Two protons and two neutrons in the 0g9/2 shell with a schematic force: bounds on the lowest I = 4, T = 0 level

Two protons and two neutrons occupy one j = 9/2 orbit, a finite basis of 20 states. In MeV,
H = 3 n₀ − n₁ + 3 n₂ + n₄ − 2 n₅ + 3 n₆ − n₈ + 3 n₉,
where n_J counts the pairs of angular momentum J = 0, …, 9 (isospin 1 for even J, 0 for odd). Bound E, the lowest of the seven levels with total spin I = 4 and isospin T = 0.

Bounds are rounded outwards (lower ones down, upper ones up), and the certificate's collected terms down. Gaps and percentages come from the printed numbers.

⟨H⟩ depends only on the mean n_J ≥ 0, so minimizing it under any conditions that every state obeys bounds E from below. There are 4·3/2 = 6 pairs, so E ≥ 6·(−2) = −12. Written as a sum over pairs, T² fixes Y = n₀ + n₂ + n₄ + n₆ + n₈ at T(T + 1)/2 + 3·4·2/8 = 3. Likewise I² fixes X = 2 n₁ + 6 n₂ + 12 n₃ + 20 n₄ + 30 n₅ + 42 n₆ + 56 n₇ + 72 n₈ + 90 n₉ at I(I + 1) + 4·2·j(j + 1) = 20 + 198 = 218. These sum rules give −5.85, at n₁ = 3, n₄ = 1/13 and n₈ = 38/13.

The square of the rank-k multipole operator (k = 2, …, 9) can't be negative. Recoupled into pairs, it is G_k = 4 + 2 Σ R_k(J) n_J ≥ 0, with R_k(J) = −10(−1)^J{9/2 9/2 J; 9/2 9/2 k} (a 6j symbol). The isovector one (k ≥ 1) is G′_k = 12 + 2 (Σ_(J even) − 3 Σ_(J odd)) R_k(J) n_J ≥ 0. The SO(5) quasi-spin Casimir gives n₀ = [(4 − v)(22 − v)/4 + t(t + 1)]/10 at seniority v and reduced isospin t. State counting allows (v, t) = (2, 1) and (4, 0), with n₀ = 6/5 and 0, so n₀ ≤ 6/5.

Of these 18 inequalities the minimum violates four. Each step imposes the violated one that raises the bound most. Bounds come from the unrounded minima.
1. G₃ = 4 − (6006 n₀ + 4550 n₁ + 2093 n₂ − 555 n₃ − 2429 n₄ − 2709 n₅ − 1120 n₆ + 1568 n₇ + 2940 n₈ − 1764 n₉)/3003 is −3.34 there. Imposing G₃ ≥ 0 gives E ≥ −5.78, at n₁ ≈ 2.01, n₄ ≈ 0.610, n₅ ≈ 0.990 and n₈ ≈ 2.39. In its place, G′₂ (which was −4.9) would give −5.80, G′₉ (which was −2.7) would give −5.80 and G′₄ (which was −1.3) would give −5.82.
Now all 18 hold. For a certificate, subtract the conditions with rounded multipliers, collect terms, and give all 6 pairs the lowest coefficient:
H ≥ H − 0.0228 G₃ − 2.63 (Y − 3) + 0.0377 (X − 218)
≥ −0.420 + 0.415 n₀ − 0.891 n₁ + 0.612 n₂ + 0.448 n₃ − 0.895 n₄ − 0.890 n₅ + 1.944 n₆ + 2.123 n₇ − 0.894 n₈ + 6.379 n₉
≥ −0.420 − 6·0.895 ≥ −5.79. The unrounded certificate, which isn't printed, proves the stronger −5.78.
Leaving out one group at a time, the linear program falls to −5.80 without the odd-rank G_k, and can spare seniority, the G′_k or the even-rank G_k.

Trial states in this sector bound E from above. One of greatest G₂, with n_J ≈ 0.45, 0.43, 1.72, 0.47, 0.77, 0.09, 0.07, 0.01, 0.001, 2.00, gives E ≤ 12.84. The best I = 4, T = 0 vector in 114 determinants (50 ms), with n_J ≈ 0.01, 0.84, 0.32, 0.70, 0.52, 1.28, 0.26, 0.17, 1.89, 0.01, gives E ≤ −2.96. The best vector's excess of 2.83 MeV over −5.79 comes from the certificate's terms (multiplier times value in the unrounded state), led by 1.343·0.699 for n₃ (33%), 2.839·0.260 for n₆ (26%), 3.018·0.172 for n₇ (18%), 1.507·0.321 for n₂ (17%) and 7.274·0.00892 for n₉ (2%).

For O of the form a†a†a† (T1) or a†a†a (T2), the three-body terms of O†O + OO† ≥ 0 cancel, which leaves 49 matrix conditions on the n_J, of size ≤ 10. Step 1 violates 17, above all T2 at rank 1/2 and isospin 1/2. That one implies −48 n₀ − 60 n₁ + 66 n₂ + 118 n₃ + 47 n₄ + 26 n₅ + 32 n₆ + 60 n₇ − 6 n₈ + 28 n₉ ≥ 0, where step 1 has −81, and this cut alone gives −5.72. With all 49, a minimum (uncertified) has n_J ≈ 0.00, 1.05, 0.00, 0.09, 1.10, 1.86, 0.00, 0.00, 1.90, 0.
conditions | E ≥ | gap | time
sum rules | −5.85 | 36% | <1 ms
linear program | −5.78 | 35% | 2 ms
+ T1 | −5.78 | 35% | 30 ms
+ T2 | −5.59 | 33% | 0.1 s
Gaps to the upper bound are shares of the 7.97 MeV of binding below 5.01, the mean energy of all T = 0 states. So −5.59 ≤ E ≤ −2.96 MeV, with the lower bound from the T2 row, whose own certificate isn't printed.

Nearby spins have these numbers of levels, two lower bounds and upper bound.
I | levels | linear program | + T1, T2 | E ≤
0 | 3 | −5.02 | −4.91 | −2.11
2 | 6 | −5.25 | −5.12 | −3.36
3 | 2 | −5.47 | −5.33 | 1.44
4 | 7 | −5.78 | −5.59 | −2.96
5 | 4 | −6.15 | −5.90 | −2.30
6 | 7 | −6.60 | −6.27 | −1.80
7 | 4 | −7.13 | −6.66 | −0.64
8 | 7 | −7.72 | −7.02 | −3.65
A further trial vector, of unrestricted spin, puts the lowest T = 0 level at or below −3.87. Run on all 15 possible spins, listed or not, the linear program leaves I ≤ 12 for it, the least bound among the rest being −3.28 at I = 13. Adding T1 and T2 excludes no more.